Stark shift of 1,2-cyclobutanedione at 1 kV/cm

Treat 1,2-cyclobutanedione (SMILES O=C1CCC1=O) as a rigid rotor with principal axes a, b and c, ignoring nuclear spin. Its calculated dipole (B3LYP/def2-SVPD) is 4.09 D along the b axis. With no angular momentum about the field, a state is a function of the field's direction n = (x, y, z) in the frame (a, b, c). In GHz, with its rounded rotational constants, a coupling of 0.5034 per D·kV/cm and L = −i n×∇ on the unit sphere,

H = 5.31 L_x² + 4.05 L_y² + 2.37 L_z² − 2.06y.

Bound its lowest eigenvalue E, and how well 1 kV/cm orients the dipole. All claims are about this model, not about experiment.

Bounds, including derived ones and any figure marked "at least", are rounded outwards (lower ones down, upper ones up). Gaps and percentages come from the printed bounds.

The field term alone gives E ≥ −2.06. To use the kinetic energy, take Barta's bound E ≥ min Hψ/ψ with ψ = exp(k·n). The linear part of this local energy is (7.68k_y − 2.06)y, when k_x = k_z = 0, and the rest is −5.31(n×k)_x² − 4.05(n×k)_y² − 2.37(n×k)_z². Cancelling the linear part, with k ≈ (0, 0.268, 0), proves E ≥ −0.383. The better choice k = (0, 0.24, 0) has

Hψ/ψ ≈ −0.2168y − 0.1365x² − 0.3059z².

Add 0.306(x² + y² + z² − 1), which is zero, and complete the squares:

0.1695x² + 0.306(y − 0.3542)² + 0.000144z² − 0.3444.

Done in exact fractions, this gives E ≥ −0.345.

From above, k = (0, 0.263, 0) has |⟨n⟩| = coth 2|k| − 1/(2|k|) = 0.1721822, with |k| = 0.2630000, and energy (0.1721822/0.2630000)(3.84·0.263² − 2.06·0.263). Hence E ≤ −0.18080.

For a convergent ladder, keep the spherical harmonics up to J, and within the rest replace the field term by its minimum, −2.06. That lowers H and leaves only shell J + 1 coupled; higher shells lie above 2.37(J + 2)(J + 3) − 2.06. At J = 0 the coupled levels solve E = −2.06²/[3(5.620 − E)], the rest of shell 1 lies at 4.360 and 7.300, and the bound is the least of all these.

J | lower | Ritz (upper) | gap/|E| | time
0 | −0.25 | 0 | 138% | 4 ms
1 | −0.1813 | −0.1799 | 0.77% | 3 ms
2 | −0.1811195 | −0.1811179 | 0.00088% | 5 ms
3 | −0.18111936 | −0.18111935 | 5.5×10⁻⁶% | 5 ms

So the exponentials miss E by 90% from below and 0.18% from above, and the ladder passes them at J = 0 and J = 2. Second-order perturbation theory, −(2.06²/7.68)/3 = −0.18418, is too low by at least 0.0030. Harmonic libration about the field, with quanta 3.125 and 4.677, gives half their sum less 2.06, or 1.841, too high by at least 2.0.

E is concave in the field, and its slope against the relative field is −2.06⟨cos⟩, for the angle between dipole and field. At 0.99 and 1.01 kV/cm it is at least −0.177573 and −0.1847, against at most −0.181119 midway. So (−0.177573 + 0.181119)/0.01 ≤ 2.06⟨cos⟩ ≤ (−0.181119 + 0.1847)/0.01, and for 1,2-cyclobutanedione ⟨cos⟩ lies in [0.1721, 0.1739]. The next eigenvalue of this H, 6.42 above E without a field, lies in [6.351863, 6.351864] by the last row's matrices, which is 6.53298 to 6.53299 above it.

Gaps and ratios use the printed bounds unless stated. Intermediate decimals and uncertified values are each rounded from full precision. The comparisons with E use the table's best bounds, which are tighter than the worked exponentials'.